An electron in an island with two mirror planes and 9 facets

In nm, the crystal is cut out by z ≥ 0, x ≤ 4, y ≤ 4, x + z ≤ 6 and y + z ≤ 7, with their images under sign changes of x and y. Bound the lowest eigenvalue λ of the continuum −∇² with hard walls, and the confinement energy 38.1λ/m meV for an effective mass of m = 0.25 electron masses.

Bounds are rounded outwards (lower ones down, upper ones up). Gaps, percentages and energies in meV come from the printed bounds.

facet | copies | corners | area | distance from (0, 0, 5/2) | copies×area/distance
z = 0 | 1 | (−4, −4, 0), (4, −4, 0), (4, 4, 0), (−4, 4, 0) | 64 | 5/2 | 128/5
x = 4 | 2 | (4, −4, 0), (4, 4, 0), (4, 4, 2), (4, −4, 2) | 16 | 4 | 8
y = 4 | 2 | (−4, 4, 0), (−4, 4, 2), (−3, 4, 3), (3, 4, 3), (4, 4, 2), (4, 4, 0) | 23 | 4 | 23/2
x + z = 6 | 2 | (3, −4, 3), (4, −4, 2), (4, 4, 2), (3, 4, 3), (0, 1, 6), (0, −1, 6) | 23√2 | 7√2/4 | 184/7
y + z = 7 | 2 | (−3, 4, 3), (0, 1, 6), (3, 4, 3) | 9√2 | 9√2/4 | 8

The volume is 160/3 + 128/3 + 184/3 + 161/3 + 27 = 238, and a ball of that volume has a lower level (Faber–Krahn), so λ ≥ 0.6677. A trial state that is constant on scaled copies of the surface gives λ ≤ π²Σ(area/distance)/(3×volume) ≈ π²×79.386/(3×238.00), at most 1.098.

The section at height z has the area S = 64 for 0 ≤ z ≤ 2, 96 − 16z for 2 ≤ z ≤ 3 and 168 − 52z + 4z² for 3 ≤ z ≤ 6. By Faber–Krahn in the plane it costs at least V = (2.4048255…)²π/S, so the lowest level of −f″ + Vf is a lower bound. With each slab's least V, integrate −f″ + Vf = 0.708f downwards from f(6) = 0:

down to z | largest S | V ≥ | −f′/f
5.6 | 2.240 | 8.11 | 3.42
5.2 | 5.760 | 3.15 | 1.94
4.8 | 10.56 | 1.72 | 1.34
4.4 | 16.64 | 1.09 | 0.976
4 | 24.00 | 0.757 | 0.716
3.6 | 32.64 | 0.556 | 0.508
3.2 | 42.56 | 0.426 | 0.326
2.8 | 51.20 | 0.354 | 0.161
2.4 | 57.60 | 0.315 | 3.5×10⁻⁵
2 | 64.00 | 0.283 | −0.174
1.6 | 64.00 | 0.283 | −0.375
1.2 | 64.00 | 0.283 | −0.648
0.8 | 64.00 | 0.283 | −1.12
0.4 | 64.00 | 0.283 | −2.38
0 | 64.00 | 0.283 | −104

With no node, λ ≥ 0.708. Among states even under x → −x and y → −y, Liu's Crouzeix–Raviart bound (9816 faces) puts the first two levels above 0.791 and 1.64. Given the second, Lehmann–Goerisch turns each Ritz upper bound into a lower one, here with polynomials on 57 tetrahedra:

degree | functions | lower | upper | gap/upper | time
2 | 68 | 0.840 | 0.897 | 6.4% | 20 ms
3 | 237 | 0.8681 | 0.8699 | 0.21% | 40 ms
4 | 572 | 0.86893 | 0.86918 | 0.029% | 80 ms
6 | 1968 | 0.869056 | 0.869083 | 0.0031% | 0.6 s

With 0.869056 ≤ λ ≤ 0.869083, the energy is 132.444 to 132.449 meV, of which Faber–Krahn proves 77% and the slices 81%. The lowest level that is odd under x → −x lies in [1.5632, 1.5644], by the same method, so it is 105.78 to 105.98 meV higher. The lowest level that is odd under y → −y lies in [1.38226, 1.38316], by the same method, so it is 78.20 to 78.35 meV higher.